The mean radius and contact density of a donor with a central-cell attraction, for l = 0

One particle moves in the 3D continuum with H = −½∇² + V, where V = −1/r − exp(−r/2)/(4r). Its lowest state with angular momentum l = 0 is ψ, with energy E₀. Enclose the mean radius ⟨r⟩ and the contact density 2π|ψ(0)|², using trial functions that are exp(−κr) times a polynomial of n terms. Bounds are rounded outwards. Widths are taken from the printed bounds; other table entries, intermediate steps and diagnostics use unrounded values.

The bound τ is rounded up, except where it multiplies another number. The table's energies E and the margin after “within” are rounded up too.

The exponential is at most 1, so V ≥ −5/(4r), and the second l = 0 level is at least that Coulomb problem's, β = −25/128.

Take the radial trial function φ = g = exp(−5r/4). Averages over the density g²r² are [rᵏ exp(−μr)] = (125/16)(k + 2)!/(5/2 + μ)^(k + 3). Hφ = hg, with h = 1/(4r) − 25/32 − exp(−r/2)/(4r). So E = [h] = 5/16 − 25/32 − 125/576 = −395/576 ≈ −0.68576, and [h²] = 25/128 − 125/256 + 625/1024 − 125/384 + 3125/9216 + 125/896 = 15175/32256 ≈ 0.470455, which before rounding leaves the variance σ² ≈ 0.00018300. By Temple and Eckart, φ's angle to ψ has tan θ ≤ τ = σ/(β − E) = 0.013528/0.49045 ≈ 0.027583.

A small angle alone does not bound an unbounded A. But expanding ⟨ψ|A|φ⟩ about either state shows that their means differ by at most τ(Δ + Δ_ψ), where Δ and Δ_ψ are the standard deviations of A in φ and ψ. For A = r, φ has ⟨A⟩ = 6/5 = 1.2 and ⟨A²⟩ = 48/25, so Δ = 0.6928. The gap limits ψ's spread: Aψ's excited part has the energy ½⟨A′²⟩, so Δ_ψ² ≤ ⟨A′²⟩/(2(β − E)) ≤ 1.010². So ⟨A⟩ ≤ 1.200 + 0.02758×(0.6928 + 1.010) ≈ 1.247. From below, A ≥ 0 is enough (Weinhold): ⟨A⟩ ≥ ⟨ψ|A|φ⟩²/1.200 ≥ (1.200 − 0.02758×0.6928)²/(1.200(1 + τ²)) ≈ 1.161.

Schwinger's identity gives 2π|ψ(0)|² = ⟨V′⟩, so take A = V′ = 1/r² + (1/(4r²) + 1/(8r)) exp(−r/2), which lies between 0 and 5/(4r²) ≤ 10T by Hardy's inequality. For l = 0, the kinetic energy T obeys T/2 − 5/(4r) ≥ −25/16, so T ≤ 2(H + 25/16). The error δ = φ − ψ cos θ has ‖δ‖² ≤ τ²/(1 + τ²) = 0.0007603 and, by Temple, ⟨δ|H − E₀|δ⟩ = E − E₀ ≤ σ²/(β − E) = 0.0003732. So ⟨δ|T|δ⟩ ≤ 2(0.000373 + 0.000760×0.8767) ≈ 0.00208. In φ, ⟨A⟩ = 4475/1152 ≈ 3.885, and since √⟨A⟩ is a norm, cos θ √⟨A⟩ in ψ is within 0.145 of 1.971. That gives [3.33, 4.48] for 2π|ψ(0)|².

Each row takes the round κ with the least τ, in a range set by a numerical estimate of ⟨r⟩, with round coefficients up to n = 2 and Ritz vectors beyond, all evaluated in exact rationals. The times leave out the search:
n | κ | ms | E | σ | τ | ⟨r⟩ in φ | in ψ | ⟨V′⟩ in φ | in ψ
1 | 5/4 | 0.4 | −0.685763 | 0.0135 | 0.0276 | 1.200 | [1.161, 1.247] | 3.885 | [3.33, 4.48]
2 | no smaller τ found | – | – | – | – | – | – | – | –
3 | 4/3 | 2 | −0.685977 | 0.000892 | 0.00182 | 1.2235 | [1.2209, 1.2267] | 3.784 | [3.747, 3.822]
4 | 4/3 | 3 | −0.685977 | 0.000497 | 0.00102 | 1.2236 | [1.2221, 1.2254] | 3.784 | [3.763, 3.805]
6 | 4/3 | 5 | −0.685977 | 1.56×10⁻⁵ | 3.18×10⁻⁵ | 1.22358 | [1.22353, 1.22364] | 3.7839 | [3.7832, 3.7846]
8 | 7/5 | 7 | −0.685977 | 4.95×10⁻⁷ | 1.01×10⁻⁶ | 1.2235756 | [1.2235741, 1.2235774] | 3.783885 | [3.783864, 3.783906]

The last intervals are 0.00027% and 0.0011% of their middles wide. Finite differences (uncertified) give ⟨r⟩ = 1.224 and 2π|ψ(0)|² = 3.784, and the rest of the spectrum from −0.145, so β keeps 91% of the gap. The worked φ's true tan θ is 0.017, against 0.028. For ⟨r⟩, the true Δ_ψ is 0.712, against the last row's bound of 1.01. The worked φ's own value at the origin would give 3.906, and its ⟨V′⟩ is 3.885.